Ir⁴⁹⁺ with a weaker or stronger exclusion principle

Ir⁴⁹⁺ (nickel-like iridium) has 28 electrons and a fixed nucleus, with H = Σᵢ(−½∇ᵢ² − 77/rᵢ) + W (continuum, nonrelativistic, atomic units), where W sums 1/rᵢⱼ over 378 pairs. Suppose that the electrons were fermions with g spin states: g = 2 is the real case, and g = 28 has the same lowest energy as bosons. Bound the lowest energy E(g) for g = 1, 2, 6, 8, 12 and 28.

Bounds on energies and on their ratios are rounded outwards (lower ones down, upper ones up). Gaps and percentages come from the printed numbers.

Without W, shell n holds gn² particles at −2964.5/n²:

g | shell populations | Σ 1/(2n²) | E(g) ≥
1 | 1, 4, 9, 14 | 31/16 | −11488
2 | 2, 8, 18 | 3 | −17787
6 | 6, 22 | 23/4 | −34092
8 | 8, 20 | 13/2 | −38539
12 | 12, 16 | 8 | −47432
28 | 28 | 14 | −83006

Smearing the 28 electrons to Gaussians of width s lowers their repulsion, and their difference from a screening charge (charges q shaped like exp(−r²/a²)) has a positive Coulomb energy. Dropping that square gives Onsager's inequality W ≥ Σᵢu(rᵢ) − D, with u(r) = maxₛ[Σq erf(r/√(a² + s²))/r − 1/(√(2π)s)] and D = ΣΣqq′/√(π(a² + a′²)). That leaves independent electrons, whose lowest levels we add up. This holds for every g, with g(2l + 1) places in each level of −½∇² − 77/r + u.

For g = 1, (q, a) = (2.4, 0.035), (8, 0.11), (17.4, 0.28) gives D ≤ 1605.93 and, per electron, the lower bounds 1s −2773.15, 2s −585.80, 2p³ −578.10, 3s −216.29, 3p³ −211.86, 3d⁵ −203.17, 4s −106.27, 4p³ −103.90, 4d⁵ −99.35, 4f⁵ −93.15, so E(1) ≥ −8341.44 − 1605.93 ≥ −9948. Hartree–Fock for 1s 2s 2p³ 3s 3p³ 3d⁵ 4s 4p³ 4d⁵ 4f⁵ gives E(1) ≤ −9850.

For g = 2, (q, a) = (2, 0.02), (6.7, 0.061), (19, 0.16) gives D ≤ 2613.82 (the unrounded sum of self-energies near 79.8, 294, 900 and cross terms near 236, 266, 839) and, per electron, the lower bounds 1s² −2667.92, 2s² −526.92, 2p⁶ −511.91, 3s² −191.74, 3p⁶ −184.72, 3d¹⁰ −171.57, so E(2) ≥ −12668.64 − 2613.82 ≥ −15283. Hartree–Fock for [Ar] 3d¹⁰ gives E(2) ≤ −15070.

For g = 6, (q, a) = (2.5, 0.012), (3.4, 0.024), (17.2, 0.065), (5, 0.12) gives D ≤ 5327.42 and, per electron, the lower bounds 1s⁶ −2424.80, 2s⁶ −438.70, 2p¹⁶ −406.64, so E(6) ≥ −23687.24 − 5327.42 ≥ −29015. Hartree–Fock for 1s⁶ 2s⁶ 2p¹⁶ gives E(6) ≤ −28456.

For g = 8, (q, a) = (2.1, 0.0099), (4.9, 0.02), (10.4, 0.057), (10.5, 0.096) gives D ≤ 5723.48 and, per electron, the lower bounds 1s⁸ −2380.47, 2s⁸ −435.22, 2p¹² −402.24, so E(8) ≥ −27352.40 − 5723.48 ≥ −33076. Hartree–Fock for 1s⁸ 2s⁸ 2p¹² gives E(8) ≤ −32433.

For g = 12, (q, a) = (2.9, 0.0094), (7.5, 0.019), (10.6, 0.063), (7, 0.11) gives D ≤ 6891.45 and, per electron, the lower bounds 1s¹² −2283.32, 2s¹² −424.97, 2p⁴ −390.25, so E(12) ≥ −34060.48 − 6891.45 ≥ −40952. Hartree–Fock for 1s¹² 2s¹² 2p⁴ gives E(12) ≤ −40101.

For g = 28, (q, a) = (3.8, 0.0082), (15.4, 0.017), (8.7, 0.033) gives D ≤ 15851.25 (the unrounded sum of self-energies near 703, 5565, 915 and cross terms near 3499, 1097, 4073) and, per electron, the lower bounds 1s²⁸ −1857.64, so E(28) ≥ −52013.92 − 15851.25 ≥ −67866. Hartree–Fock for 1s²⁸ gives E(28) ≤ −65952. By hand, 28 copies of exp(−ζr) with ζ = 77 − 5 × 27/16 = 68.5625 give −28ζ²/2 ≤ −65811.

Each gap, split by evaluating the steps in the determinant, against its exchange and self-interaction energy X (uncertified):

g | gap | gap/upper bound's size | smearing loss | dropped square | the rest | X | gap/X
1 | 98 | 0.99% | 37 | 60 | 1 | 179 | 0.55
2 | 213 | 1.4% | 95 | 116 | 2 | 230 | 0.93
6 | 559 | 2.0% | 254 | 300 | 5 | 333 | 1.7
8 | 643 | 2.0% | 291 | 348 | 4 | 351 | 1.8
12 | 851 | 2.1% | 375 | 470 | 6 | 382 | 2.2
28 | 1914 | 2.9% | 798 | 1101 | 15 | 589 | 3.2

Thomas–Fermi theory would make E proportional to g^(2/3), which ratios of the bounds can test.

g | (g/2)^(2/3) | E(g)/E(2), certified | that scaling is
1 | 0.630 | 0.644 to 0.661 | too small
6 | 2.080 | 1.861 to 1.926 | too large
8 | 2.520 | 2.122 to 2.195 | too large
12 | 3.302 | 2.623 to 2.718 | too large
28 | 5.809 | 4.315 to 4.504 | too large

So the exclusion principle costs Ir⁴⁹⁺ between 50669 and 52796 hartree.